Casimir bounds for Fe₅ as a sulfide-bridged cubane with a dangling site

Sites 1, 2, 3, 4 are Fe³⁺ (s = 5/2); site 5 is Fe²⁺ (s = 2). H = Σ J Sᵢ·Sⱼ over 7 bonds (model values, cm⁻¹):
J = 400 on 1–2, 1–3, 2–3
J = 250 on 1–4, 2–4, 3–4
J = 150 on 4–5
Bound E₀, the lowest of its 6480 energies, by splitting H into solvable pieces.

Bounds are rounded outwards (lower ones down, upper ones up). Gaps, the slack and its shares come from the printed numbers.

If H is a sum of pieces, E₀ is at least the sum of their lowest eigenvalues. S(A) sums the spins on the sites A, so S(A)² = Σ s(s+1) + 2Σ Sᵢ·Sⱼ. Two such spins of sizes a and b, coupled to c (written a ⊗ b → c), have S(A)·S(B) = [c(c+1) − a(a+1) − b(b+1)]/2. Images are under the 6 symmetries generated by (2 3) and (1 2).

Minimizing each bond, E₀ ≥ −3×400×(5/2)×(5/2 + 1) − 3×250×(5/2)×(5/2 + 1) − 150×2×(5/2 + 1) = −18112.5. That would need S₄·S(1,2,3,5) = −3×8.75 − 7 = −33.25, below its minimum −26.25.

A star is a site with some of its neighbours. A linear program shares the couplings among stars:
  50 S₄·S(1,2,3,5) ≥ −50×(5/2)×(19/2 + 1) = −1312.5
  200 S₁·S(2,3,4) ≥ −200×(5/2)×(15/2 + 1) = −4250; likewise S₂·S(1,3,4) and S₃·S(1,2,4)
  100 S₄·S₅ ≥ −100×2×(5/2 + 1) = −700
Pairs in several pieces get their full J: 2×200 = 400 on 1–2; 200 + 50 = 250 on 1–4; 100 + 50 = 150 on 4–5 (and pairs equivalent by symmetry). So E₀ ≥ −1312.5 − 3×4250 − 700 = −14762.5. No weights do better: ⟨Sᵢ·Sⱼ⟩ = −89/12 on 1–2, 1–3, 2–3; −77/12 on 1–4, 2–4, 3–4; −7 on 4–5 obeys all such inequalities at this energy. But it makes S(1,2,3,4)² = 35 + 2×(−3×89/12 − 3×77/12) = −48, below its minimum 0.

Adding triangles and tetrahedra:
  125 S(1,2,3,4)² ≥ 0
  75 S(1,2,3)² ≥ 75×(1/2)×(3/2) = 56.25
  150 S₄·S₅ ≥ −150×2×(5/2 + 1) = −1050
Pairs in several pieces get their full J: 250 + 150 = 400 on 1–2. Subtract the squares' s(s+1) terms, 725×8.75 = 6343.75. So E₀ ≥ 56.25 − 1050 − 6343.75 = −7337.5. Bicliques such as S(1,2)·S(3,4) gain nothing.

S(A)², S(B)² and S(A)·S(B) commute, so mixed pieces are solvable too, bonded or not:
  150 S₄·S(1,2,3,5) + 45 S(1,2,3,5)² is least at 5/2 ⊗ 7/2 → 1: 150×(−11.25) + 45×15.75 = −978.75
  100 S₄·S(1,2,3) + 95 S(1,2,3)² is least at 5/2 ⊗ 3/2 → 1: 100×(−5.25) + 95×3.75 = −168.75
  −90 S₅·S(1,2,3) + 60 S(1,2,3)² is least at 2 ⊗ 3/2 → 7/2: −90×3 + 60×3.75 = −45
Pairs in several pieces get their full J: 190 + 120 + 90 = 400 on 1–2; 150 + 100 = 250 on 1–4; 90 − 90 = 0 on 1–5. Subtract the squares' s(s+1) terms, 600×8.75 + 45×6 = 5520. So E₀ ≥ −978.75 − 168.75 − 45 − 5520 = −6712.5.

Any state's mean energy bounds E₀ from above. A collinear state with 2, 4 down frustrates 1–3, 2–4 and gives −2×2500 − 2×1562.5 − 750 + 1562.5 + 2500 = −4812.5. In a coupled state Sᵢ acts as gᵢS(A) (projection theorem), with g = 1 at first. Joining A to B adds the energy K times the product S(A)·S(B), where K = Σ J gᵢgⱼ over the bonds between them:
  S₁ with S₃, 5/2 ⊗ 5/2 → 1: product (2 − 8.75 − 8.75)/2 = −7.75, K = 400, energy −3100; g scales by 1/2 and 1/2.
  S(1,3) with S₂, 1 ⊗ 5/2 → 3/2: product (3.75 − 2 − 8.75)/2 = −3.5, K = 2×400×(1/2) = 400, energy −1400; g scales by (2 − 3.5)/3.75 = −2/5 and 7/5.
  S(1,2,3) with S₅, 3/2 ⊗ 2 → 7/2: product (15.75 − 3.75 − 6)/2 = 3, K = 0, energy 0; g scales by (3.75 + 3)/15.75 = 3/7 and 4/7.
  S(1,2,3,5) with S₄, 7/2 ⊗ 5/2 → 1: product (2 − 15.75 − 8.75)/2 = −11.25, K = 2×250×(−3/35) + 250×(3/5) + 150×(4/7) = 1350/7, energy −30375/14.
So E₀ ≤ −3100 − 1400 − 30375/14 = −93375/14, with S = 1.

method | certified E₀ | relative gap to −6681.0
7 bonds | ≥ −18112.5 | 171%
+ 23 stars | ≥ −14762.5 | 121%
+ 5 triangles and tetrahedra | ≥ −7337.5 | 9.8%
+ 3 bicliques | ≥ −7337.5 | 9.8%
3 pieces as above | ≥ −6712.5 | 0.47%
SDP, ⟨O†O⟩ ≥ 0 for O linear in the spins (4 moments, <0.1 s) | ≥ −7020.5 | 5.1%
SDP, O quadratic (20 moments, <0.1 s) | ≥ −6701.6 | 0.31%
collinear | ≤ −4812.5 | 28%
coupled | ≤ −6669.6 | 0.17%
diagonalization (blocks ≤ 105, <0.1 s) | −6681.1 to −6681.0 | 0

Uncertified ⟨Sᵢ·Sⱼ⟩, averaged over images, in one of the degenerate ground states (coupled state in brackets): −3.75 (−3.75) on 1–2, −1.67 (−1.61) on 1–4, −6.17 (−6.43) on 4–5. The last split's slack, −6681 + 6712.5 = 31.5, divides among its pieces by how far their means in that state (from unrounded correlations) exceed their minima:
piece | mean | minimum | share with images
100 S₄·S(1,2,3) + 95 S(1,2,3)² | −145.7 | −168.75 | 73%
−90 S₅·S(1,2,3) + 60 S(1,2,3)² | −40.0 | −45 | 16%
150 S₄·S(1,2,3,5) + 45 S(1,2,3,5)² | −975.4 | −978.75 | 11%

Diagonalization finds S = 1 for the ground state. It puts other total spins, led by 0, above −6587.6, so at least 93.4 cm⁻¹ higher.